The first gap of a non-separable three-dimensional optical lattice, without searching the zone

An atom in the infinite continuum has H = −(∂x² + ∂y² + 1.5∂z²) + V, of period 2π in each coordinate, with

V = −0.8 C₁ − 0.6 C₂ − 0.5 C₃ − 0.2 C₄ + 0.1 C₅
C₁ = cos x
C₂ = cos y
C₃ = cos z
C₄ = cos y cos z
C₅ = cos x cos y cos z

All quantities are dimensionless, and Eₙ(k) is the nth Bloch level. Bound Δ = min E₂(k) − max E₁(k).

Bounds are rounded outwards (lower ones down, upper ones up). Percentages and bounds on Δ come from the printed numbers.

First compare with separable potentials. For factors in [−1, 1], a product falls short of 1 by at most the sum of their shortfalls, and is at most the mean of their squares. Both bounds are exact at the origin:

−1 + cos y + cos z ≤ C₄ ≤ 1/2 + (1/4) cos 2y + (1/4) cos 2z
−2 + cos x + cos y + cos z ≤ C₅ ≤ 1/2 + (1/6) cos 2x + (1/6) cos 2y + (1/6) cos 2z
V ≥ V₋ = −0.3 − 0.7 cos x − 0.5 cos y − 0.05 cos 2y − 0.4 cos z − 0.05 cos 2z
V ≤ V₊ = 0.25 − 0.8 cos x + (1/60) cos 2x − 0.8 cos y + (1/60) cos 2y − 0.7 cos z + (1/60) cos 2z

Their bands are sums of one-dimensional bands, whose edges are periodic or antiperiodic levels. Leaving out the constants:

axis | V₋: band 1 starts above | V₋: band 2 starts above | V₊: band 1 ends below
x | −0.208 | 0.527 | −0.212
y | −0.118 | 0.470 | −0.212
z | −0.054 | 0.563 | −0.009

So E₁ ≤ 0.25 − 0.212 − 0.212 − 0.009 = −0.183 and, exciting along y, E₂ ≥ −0.3 − 0.208 + 0.47 − 0.054 = −0.092. That proves Δ ≥ 0.091.

Next put walls at x, y, z = ±π. Every Bloch state is allowed by free (Neumann) walls, and every state within hard (Dirichlet) walls obeys any Bloch condition. So at all k, E₂ is at least the second free level N₂, and E₁ at most the first hard level D₁. The box's states separate by parity. Term by term V ≥ −(0.8×1 + 0.6×1 + 0.5×1 + 0.2×1 + 0.1×1) = −2.2, and subdividing the cell proves V ≥ v = −2.01.

The factor cosⁿ(x/2) vanishes on the walls, and has ⟨−∂x²⟩ = n²/(8n − 4) and ⟨cos hx⟩ = n!²/[(n − h)!(n + h)!]. The product with n = 2, 2 and 1 has kinetic energy 1/3 + 1/3 + 3/8, and ⟨C₁⟩ = 2/3, ⟨C₂⟩ = 2/3, ⟨C₃⟩ = 1/2, ⟨C₄⟩ = 1/3 and ⟨C₅⟩ = 2/9. So D₁ ≤ −0.186, which with the bound from V₋ gives Δ ≥ 0.094.

N₂ is the least of the second all-even free level and the other parities' lowest ones.

In large bases of sines and cosines, Ritz's method and a Schur complement, with V ≥ −2.01 on the omitted functions, give:

walls | first function | its energy | lowest level | second level
free | 1 | 0 | [−0.524, −0.523] | [0.793, 0.794]
free | sin(z/2) | 0.625 | [0.208, 0.209] | –
free | sin(y/2) | 0.55 | [0.16914, 0.16915] | –
free | sin(x/2) | 0.65 | [0.277, 0.278] | –
free | sin(y/2) sin(z/2) | 1.125 | [0.819, 0.820] | –
free | sin(x/2) sin(z/2) | 1.275 | [1.036, 1.037] | –
free | sin(x/2) sin(y/2) | 1.2 | [0.989, 0.990] | –
free | sin(x/2) sin(y/2) sin(z/2) | 1.7625 | [1.622, 1.623] | –
hard | cos(x/2) cos(y/2) cos(z/2) | −0.1125 | [−0.24763, −0.24762] | –

So N₂ ≥ 0.16914, from the sin(y/2) level, D₁ ≤ −0.24762, and Δ ≥ 0.41676. Conversely, E₂ ≤ 0.16915 at k = (0, 1/2, 0) and E₁ ≥ −0.24763 at (1/2, 1/2, 1/2), so Δ ≤ 0.41678. Reflected in the walls, a box's states are Bloch states, and here the walls lose nothing within the precision. Smaller bases, with at least one function for each level, fall short of that upper bound on Δ as follows.

kinetic energy up to | free functions | N₂ ≥ | D₁ ≤ | Δ ≥ | relative shortfall | time
1 | 10 | −1.00 | −0.11 | −0.89 | 314% | 0.1 s
2.5 | 28 | 0.05 | −0.11 | 0.16 | 62% | 0.3 s
5 | 65 | 0.1683 | −0.2443 | 0.4126 | 1.0% | 73 ms
10 | 158 | 0.16913 | −0.24761 | 0.41674 | 0.0096% | 88 ms

Moving one pair of walls to 0 and 2π gives N₂ ≥ −0.476 and D₁ ≤ 0.489 for x; N₂ ≥ −0.461 and D₁ ≤ 0.412 for y; N₂ ≥ −0.356 and D₁ ≤ 0.331 for z. Each of these fails to separate the bands.